Consistent marginals for a spin-½ chain with XXZ and Z terms

Each site n ∈ ℤ has a spin ½, with Pauli matrices Xₙ, Yₙ, Zₙ, and

H = Σₙ [−XₙXₙ₊₁Zₙ₊₂ − 0.5 Zₙ].

Bound the ground-state energy per site, e, by requiring a cluster's density matrix to look translation invariant.

Gaps and percentages come from the printed, rounded numbers.

On sites 1, 2, 3, sharing each term equally among its copies gives

K = −X₁X₂Z₃ − (1/6) (Z₁ + Z₂ + Z₃),

whose translates add up to H. The sectors of K begin at −(1 + 2√10)/6 ≈ −1.221 for even parity of the number of steps down from all spins up and −7/6 for odd. So e ≥ −1.221 (bounds are verified and rounded outwards). Averaged over translations, the true state has the same reduced density matrix (marginal) on sites 1, 2 and on 2, 3, and minimizing ⟨K⟩ under that condition raises the bound to −1.078. To see what matters, each row below requires one more operator to have the same mean on all its copies in the cluster. Each was picked for its gain and simplicity, from up to 13 tried at that step.

operator | copies' means in the previous optimal density matrix | e ≥ | part of the full gain so far
XₙXₙ₊₁ | 0.95, 0.00 | −1.086 | 94%
Zₙ | 0.41, 0.28, 0.41 | −1.078 | 100%

The multipliers of these conditions add terms that cancel between translates. Rounded, they give the certificate

K′ = −X₁X₂Z₃ − 0.25 Z₂ − 0.25 Z₃ + 0.25 X₁X₂ − 0.25 X₂X₃.

On ↑↑↑, ↑↓↓, ↓↑↓, ↓↓↑ the matrix is [[−0.5, −0.25, 0, −0.75], [−0.25, 0.5, 1.25, 0], [0, 1.25, 0, −0.25], [−0.75, 0, −0.25, 0]]. The sectors of K′ begin at −(1 + √11)/4 ≈ −1.0792 for even parity and −(1 + √11)/4 ≈ −1.0792 for odd. So e ≥ −1.080. The last row's −1.078 uses the multipliers before rounding, in a separate certificate.

On sites 1…4, equal shares give −1, and equal marginals on 1, 2, 3 and on 2, 3, 4 give −0.867.

operator | copies' means in the previous optimal density matrix | e ≥ | part of the full gain so far
Zₙ | 0.67, 0.33, 0.67, 1.00 | −0.867 | 100%

Rounded, the multipliers of these conditions give

K″ = −0.5 X₁X₂Z₃ − 0.5 X₂X₃Z₄ − 0.5 Z₂.

The sectors of K″ begin at −√3/2 ≈ −0.86603 for even parity and −√3/2 ≈ −0.86603 for odd. So e ≥ −0.867.

Matrix-product states of bond dimension χ give e ≤ −0.769 (χ = 2), −0.7954 (χ = 4) and −0.7960 (χ = 8 to 32). The best product state found has −0.7071, so the correlation energy is about 0.0889. The table's three lower bounds impose no condition, equal means for the terms of H, and equal marginals. The gap from the third to −0.7960 is given relative to the correlation energy.

cluster | states | no condition | terms of H | marginals | gap | time
1, 2, 3 | 8 | −1.221 | −1.119 | −1.078 | 317% | 0.03 s
1…4 | 16 | −1 | −0.867 | −0.867 | 80% | 0.02 s
1…5 | 32 | −0.912 | −0.843 | −0.7999 | 4.4% | 0.04 s
1…6 | 64 | −0.888 | −0.823 | −0.7993 | 3.7% | 0.07 s
1…7 | 128 | −0.872 | −0.818 | −0.7978 | 2.0% | 0.6 s

Hence −0.7978 ≤ e ≤ −0.7960. The lower bound comes from the marginals on sites 1…7, by a separate certificate that is not printed. On sites 1…7, operators outside H close 92% of the gap left at −0.818.

uncertified mean | optimum on 3 spins | on 7 | trial state
XₙXₙ₊₁Zₙ₊₂ | 0.911 | 0.432 | 0.426
Zₙ | 0.333 | 0.731 | 0.741
XₙXₙ₊₁ | 0.244 | 0.413 | 0.416

The optimum has entropy under 0.01 bits on sites 1, 2, 3 but 0.92 on 1, 2, a drop that no translation-invariant state can have. On 1…7 the drop is 0.57 bits.

With coefficient g on O = Zₙ, equal marginals within sites 1…6 and freshly optimized trial states with χ ≤ 16 give:

g | e ≥ | e ≤ | product state | gap | ⟨O⟩ at the optimum | in the trial state
−0.25 | −0.642 | −0.624 | −0.538 | 21% | 0.500 | 0.621
−0.5 | −0.7993 | −0.7960 | −0.7071 | 3.7% | 0.720 | 0.741
−0.75 | −0.99174 | −0.99103 | −0.89106 | 0.71% | 0.810 | 0.814
−1 | −1.20130 | −1.20111 | −1.08866 | 0.17% | 0.862 | 0.863
−1.5 | −1.648625 | −1.648604 | −1.521452 | 0.017% | 0.920 | 0.920